Which excitation classes a density-matrix bound needs: cyanogen bromide (BrCN), (8e, 8o)

The model geometry is linear, with these bond lengths in Å: C–Br 1.78; C–N 1.16. H is the Coulomb Hamiltonian of 8 electrons in the 8 natural orbitals of a ¹A₁ CASSCF/cc-pVTZ solution, with 20 inner orbitals (11 a₁, 1 a₂, 4 b₁, 4 b₂) kept full. This finite model is defined by its integrals in double precision, and its lower bounds say nothing about the continuum.

Orbitals (C2v labels; main atomic weights):
1 (a₁): σ(C–N); N 2p 58%, C 2s 22%
2 (a₁): σ(C–Br); Br 4p 50%, C 2p 26%
3 (b₁), 4 (b₂): π(C–N); N 2p 53%, C 2p 46%
5 (b₁), 6 (b₂): π*(C–N); C 2p 50%, N 2p 46%
7 (a₁): σ*(C–Br, C–N); C 2s 45%, Br 4p 34%
8 (a₁): σ*(C–Br, C–N); C 2p 41%, N 2s 17%, N 2p 16%

The determinant Φ with occupations |22220000⟩ lies at −2664.7714 hartree. E is H's lowest singlet eigenvalue, in millihartree (mEh) from there, and −E will be called the correlation energy. If operators are sorted by whether each index is filled or empty in Φ, which classes tighten the lower bound?

Energy bounds are rounded outwards (lower ones down, upper ones up). The gaps and percentages that follow come from the printed numbers.

⟨H⟩ is linear in the one- and two-electron density matrices (the moments), so its minimum under conditions that every state obeys is a lower bound, here certified in interval arithmetic. The minimizing moments are called the optimum. With annihilators a, occupations n = a†a and their total N, ⟨B†B⟩ ≥ 0 for any linear combination B of monomials aa (D), a†a† (Q) or a†a (G). For aaa (T1) or a†aa (T2), the three-electron terms cancel in ⟨B†B + BB†⟩ ≥ 0. The moments are spin-invariant, and obey the sum rules ⟨X(N − 8)⟩ = ⟨XS_z⟩ = 0 for X = 1 or a†a.

Full CI (492 ¹A₁ functions) gives a state Ψ with the leading weights |22220000⟩ 0.918, |22111100⟩ 0.018, |22022000⟩ 0.015, |22200200⟩ 0.015, |20220020⟩ 0.0055, |12121010⟩ 0.0039 and occupations 1.979, 1.974, 1.938, 1.938, 0.062, 0.062, 0.030, 0.016. Ψ proves E ≤ −148.476 and is numerically exact, so a lower bound's gap to that is its own slack. DQG gives E ≥ −162.58 in 0.4 s, a gap of 14.104 mEh, or 9.5% of the correlation energy.

Write o for an annihilator on the filled orbitals 1, 2, 3 and 4, and v for one on the empty 5, 6, 7 and 8. The column Φ has ⟨B†B⟩, or ⟨B†B + BB†⟩, in Φ for a monomial B on distinct spin orbitals. Moments are uncertified. Barring one class of monomials from the B of DQG gives:
class | monomials | Φ | E ≥ without it | factor on the gap
oo (D) | C(8,2) = 28 | 1 | −167.52 | ×1.35
ov (D) | 8×8 = 64 | 0 | −163.42 | ×1.06
vv (D) | C(8,2) = 28 | 0 | −167.77 | ×1.37
o†o† (Q) | C(8,2) = 28 | 0 | −167.85 | ×1.37
o†v† (Q) | 8×8 = 64 | 0 | −163.91 | ×1.09
v†v† (Q) | C(8,2) = 28 | 1 | −167.57 | ×1.35
o†o (G) | 8×8 = 64 | 0 | −239.6 | ×6.46
o†v (G) | 8×8 = 64 | 0 | −913 | ×54.2
v†o (G) | 8×8 = 64 | 1 | −912 | ×54.1
v†v (G) | 8×8 = 64 | 0 | −244.3 | ×6.79

Without vv, the optimum violates D, for example on orbitals 3 [π(C–N)] and 5 [π*(C–N)]. Take B₁ = a₃↓a₃↑ and B₂ = a₅↓a₅↑.
rounded mean of | Ψ | optimum
B₁†B₁ = n₃↑n₃↓ | 0.955 | 0.953
B₂†B₂ = n₅↑n₅↓ | 0.017 | 0.017
B₁†B₂ = a†₃↑a†₃↓a₅↓a₅↑ | −0.124 | −0.140
In the last column the cross term's size exceeds the Cauchy–Schwarz limit √(0.953×0.017) = 0.127. For B = B₁ + 6B₂, ⟨B†B⟩ = 0.953 + 36×0.017 − 12×0.140 = −0.115, against 0.079 in Ψ.

Without o†o†, the optimum violates Q, for example on orbitals 3 [π(C–N)] and 5 [π*(C–N)]. Take B₁ = a†₅↑a†₅↓ and B₂ = a†₃↑a†₃↓.
rounded mean of | Ψ | optimum
B₁†B₁ = (1−n₅↑)(1−n₅↓) = 1 − n₅↑ − n₅↓ + n₅↑n₅↓ | 0.955 | 0.955
B₂†B₂ = (1−n₃↑)(1−n₃↓) = 1 − n₃↑ − n₃↓ + n₃↑n₃↓ | 0.017 | 0.014
B₁†B₂ = a₅↓a₅↑a†₃↑a†₃↓ = a†₃↑a†₃↓a₅↓a₅↑ | −0.124 | −0.139
In the last column the cross term's size exceeds the Cauchy–Schwarz limit √(0.955×0.014) = 0.116. For B = B₁ + 6B₂, ⟨B†B⟩ = 0.955 + 36×0.014 − 12×0.139 = −0.209, against 0.079 in Ψ.

Without o†v, the optimum violates G, for example on orbitals 3, 4 [π(C–N)] and 5, 6 [π*(C–N)]. Take B₁ = a†₆↑a₄↑, B₂ = a†₆↓a₄↓ and B₃ = a†₃↑a₅↑.
rounded mean of | Ψ | optimum
B₁†B₁ = n₄↑(1−n₆↑) = n₄↑ − n₄↑n₆↑ | 0.966 | 0.879
B₂†B₂ = n₄↓(1−n₆↓) = n₄↓ − n₄↓n₆↓ | 0.966 | 0.879
B₃†B₃ = (1−n₃↑)n₅↑ = n₅↑ − n₃↑n₅↑ | 0.029 | 0.120
B₁†B₂ = a†₄↑a₆↑a†₆↓a₄↓ = −a†₄↑a†₆↓a₆↑a₄↓ | 0.010 | 0.000
B₁†B₃ = a†₄↑a₆↑a†₃↑a₅↑ = a†₃↑a†₄↑a₆↑a₅↑ | 0.048 | 0.325
B₂†B₃ = a†₄↓a₆↓a†₃↑a₅↑ = a†₃↑a†₄↓a₆↓a₅↑ | 0.079 | 0.325
For B = B₁ + B₂ − 2B₃, the last column gives ⟨B†B⟩ = 0.879 + 0.879 + 4×0.120 + 2×0.000 − 4×0.325 − 4×0.325 = −0.362, against 1.560 in Ψ.

Now add one three-index class to DQG. An eigenvalue is the least value of a condition's mean square over B with coefficients of norm 1, here at the DQG optimum (– if above −10⁻⁵).
class | monomials | Φ | eigenvalue | E ≥ | gap closed
ooo (T1) | C(8,3) = 56 | 1 | – | −162.58 | 0%
oov (T1) | C(8,2)×8 = 224 | 0 | −0.0051 | −159.37 | 23%
ovv (T1) | 8×C(8,2) = 224 | 0 | −0.0049 | −159.82 | 20%
vvv (T1) | C(8,3) = 56 | 1 | – | −162.58 | 0%
o†oo (T2) | 8×C(8,2) = 224 | 0 | −0.0028 | −162.50 | 0.6%
o†ov (T2) | 8×8×8 = 512 | 0 | −0.0048 | −159.31 | 23%
o†vv (T2) | 8×C(8,2) = 224 | 1 | – | −162.58 | 0%
v†oo (T2) | 8×C(8,2) = 224 | 1 | – | −162.58 | 0%
v†ov (T2) | 8×8×8 = 512 | 0 | −0.0042 | −160.28 | 16%
v†vv (T2) | 8×C(8,2) = 224 | 0 | −0.0016 | −162.51 | 0.5%

Within o†ov, the DQG optimum violates T2, for example on orbitals 2 [σ(C–Br)], 3 [π(C–N)], 5 [π*(C–N)] and 7 [σ*(C–Br, C–N)]. Take B₁ = a†₂↓a₇↓a₃↑ and B₂ = a†₂↓a₅↓a₂↑ (braces are anticommutators).
rounded mean of | Ψ | DQG
{B₁†, B₁} = (1−n₂↓)n₃↑n₇↓ + n₂↓(1−n₃↑)(1−n₇↓) = n₂↓ − n₂↓n₃↑ − n₂↓n₇↓ + n₃↑n₇↓ | 0.0354 | 0.0352
{B₂†, B₂} = n₂↑(1−n₂↓)n₅↓ + (1−n₂↑)n₂↓(1−n₅↓) | 0.0027 | 0.0005
{B₁†, B₂} = [(1−n₂↓) + n₂↓]a†₃↑a†₇↓a₅↓a₂↑ = a†₃↑a†₇↓a₅↓a₂↑ | −0.0049 | −0.0082
In the last column the cross term's size exceeds the Cauchy–Schwarz limit √(0.0352×0.0005) = 0.0042. For B = B₁ + 3B₂, ⟨B†B + BB†⟩ = 0.0352 + 9×0.0005 − 6×0.0082 = −0.0095, against 0.0303 in Ψ. Alone, this 2×2 block gives E ≥ −162.55, closing 0.2% of the gap.

Two classes in the same B also bring their cross terms. The best six of the 21 pairs within T1 or T2:
pair | their separate shares | E ≥ | gap closed
o†ov with v†vv | 23% and 0.5% | −156.04 | 46%
oov with ovv | 23% and 20% | −156.71 | 42%
o†oo with v†ov | 0.6% and 16% | −156.88 | 40%
o†ov with v†ov | 23% and 16% | −157.50 | 36%
o†ov with v†oo | 23% and 0% | −157.50 | 36%
oov with vvv | 23% and 0% | −157.59 | 35%

Across o†ov and v†vv, the DQG optimum violates T2, for example on orbitals 2 [σ(C–Br)], 3 [π(C–N)], 5 [π*(C–N)] and 7, 8 [σ*(C–Br, C–N)]. Take B₁ = a†₅↓a₇↓a₇↑, B₂ = a†₃↓a₈↑a₂↓ and B₃ = a†₃↓a₇↑a₂↓, with {B₁†, B₂} = 0.
rounded mean of | Ψ | DQG
{B₁†, B₁} = (1−n₅↓)n₇↑n₇↓ + n₅↓(1−n₇↑)(1−n₇↓) = n₅↓ − n₅↓n₇↑ − n₅↓n₇↓ + n₇↑n₇↓ | 0.0342 | 0.0320
{B₂†, B₂} = n₂↓(1−n₃↓)n₈↑ + (1−n₂↓)n₃↓(1−n₈↑) | 0.0113 | 0.0075
{B₃†, B₃} = n₂↓(1−n₃↓)n₇↑ + (1−n₂↓)n₃↓(1−n₇↑) | 0.0065 | 0.0039
{B₁†, B₃} = −[n₇↑ + (1−n₇↑)]a†₃↓a†₇↓a₅↓a₂↓ = −a†₃↓a†₇↓a₅↓a₂↓ | 0.0055 | 0.0066
{B₂†, B₃} = [n₂↓(1−n₃↓) − (1−n₂↓)n₃↓]a†₈↑a₇↑ = (n₂↓ − n₃↓)a†₈↑a₇↑ | −0.0054 | −0.0056
For B = B₁ − 2B₂ − 3B₃, the last column gives ⟨B†B + BB†⟩ = 0.0320 + 4×0.0075 + 9×0.0039 − 6×0.0066 − 12×0.0056 = −0.0097, against 0.0401 in Ψ. Alone, this 3×3 block gains next to nothing.

Across oov and ovv, the DQG optimum violates T1, for example on orbitals 1 [σ(C–N)], 2 [σ(C–Br)], 5 [π*(C–N)] and 7, 8 [σ*(C–Br, C–N)]. Take B₁ = a₅↓a₂↑a₁↑, B₂ = a₈↑a₅↓a₂↑ and B₃ = a₇↑a₅↓a₂↑.
rounded mean of | Ψ | DQG
{B₁†, B₁} = n₁↑n₂↑n₅↓ + (1−n₁↑)(1−n₂↑)(1−n₅↓) = 1 − n₁↑ − n₂↑ − n₅↓ + n₁↑n₂↑ + n₁↑n₅↓ + n₂↑n₅↓ | 0.02707 | 0.02881
{B₂†, B₂} = n₂↑n₅↓n₈↑ + (1−n₂↑)(1−n₅↓)(1−n₈↑) | 0.00996 | 0.00615
{B₃†, B₃} = n₂↑n₅↓n₇↑ + (1−n₂↑)(1−n₅↓)(1−n₇↑) | 0.00642 | 0.00543
{B₁†, B₂} = [n₂↑n₅↓ − (1−n₂↑)(1−n₅↓)]a†₁↑a₈↑ = −(1 − n₂↑ − n₅↓)a†₁↑a₈↑ | −0.00015 | −0.00146
{B₁†, B₃} = [n₂↑n₅↓ − (1−n₂↑)(1−n₅↓)]a†₁↑a₇↑ = −(1 − n₂↑ − n₅↓)a†₁↑a₇↑ | −0.00011 | −0.00152
{B₂†, B₃} = [n₂↑n₅↓ − (1−n₂↑)(1−n₅↓)]a†₈↑a₇↑ = −(1 − n₂↑ − n₅↓)a†₈↑a₇↑ | −0.00574 | −0.00579
For B = B₁ + 7B₂ + 7B₃, the last column gives ⟨B†B + BB†⟩ = 0.02881 + 49×0.00615 + 49×0.00543 − 14×0.00146 − 14×0.00152 − 98×0.00579 = −0.01291, against 0.26353 in Ψ. Alone, this 3×3 block gains next to nothing.

From the best pair, classes are added according to the eigenvalue that they expose at the last optimum.
added | eigenvalue | spin-adapted operators | E ≥ | gap over −E | DQG gap closed | seconds
o†ov, v†vv | −0.0059 | 280 | −156.04 | 5.1% | 46% | 0.7
v†ov | −0.0041 | 472 | −154.45 | 4.0% | 58% | 1.7
v†oo | −0.0033 | 560 | −150.98 | 1.7% | 82% | 2.1
o†oo | −0.00093 | 648 | −149.933 | 0.98% | 90% | 2.3
o†vv | −0.00014 | 736 | −149.425 | 0.64% | 93% | 2.7
ooo, oov, ovv, vvv | not calculated | 960 | −149.425 | 0.64% | 93% | 3.4

With 29% of the operators, o†ov and v†vv bring 50% of what all of T1 and T2 bring.